Diamagnetism and the Landau bound combined

A particle in the plane has H = Π² + V, where Π = p − A and ħ = 2m = 1. The field curl A is B = 6r + 4, and V = r/2. Enclose its lowest energy E₀ over all angular momenta.

Bounds are rounded outwards (lower ones down, upper ones up). Gaps and percentages come from the rounded numbers as printed.

As [Π₁, Π₂] = iB, Π² − B is a square. By the diamagnetic inequality also Π² ≥ div W − W² for any radial field W, with div W = W′ + W/r. Mixing them in shares θ and 1 − θ gives H ≥ U = V + θB + (1 − θ)(div W − W²).

θ = 1 has U = 13r/2 + 4, and so E₀ ≥ 4.

θ = 0 with W = 1 has
  U = r/2 + (1/r − 1) = r/2 − 1 + 1/r
  r(U − 2/5) = r²/2 − 7r/5 + 1 = (1/2)(r − 7/5)² + 1/50 ≥ 0
so E₀ ≥ 2/5 = 0.4.

θ = 9/10 with W = 2 has
  U = r/2 + (9/10)(6r + 4) + (1/10)(2/r − 4) = 59r/10 + 16/5 + 1/(5r)
  r(U − 16/3) = 59r²/10 − 32r/15 + 1/5 = (256/45)(r − 3/16)² + 19r²/90 ≥ 0
so E₀ ≥ 16/3 > 5.333.

Upper bound. Take A azimuthal, of size 2r² + 2r. Radial states see the potential 4r⁴ + 8r³ + 4r² + r/2. The state ψ = e^(−a²r²/2) has ⟨rⁿ⁺²⟩/⟨rⁿ⟩ = (n + 2)/(2a²) and ⟨r⟩ = √π/(2a), and kinetic energy a². So ⟨H⟩ = a² + 8/a⁴ + 6√π/a³ + 4/a² + √π/(4a), which has a minimum near a = 2.01, and a = 2 gives E₀ ≤ 4 + 1/2 + 3√π/4 + 1 + √π/8 = 11/2 + 7√π/8 < 7.051.

So 5.333 ≤ E₀ ≤ 7.051, a gap of 25% of ⟨Π²⟩ (6.80). Numerically (uncertified) E₀ ≈ 7.0266. On the same scale the lower bounds 4.000, 0.400 and 5.333 miss it by 45%, 97% and 25%, and the upper by 0.36%.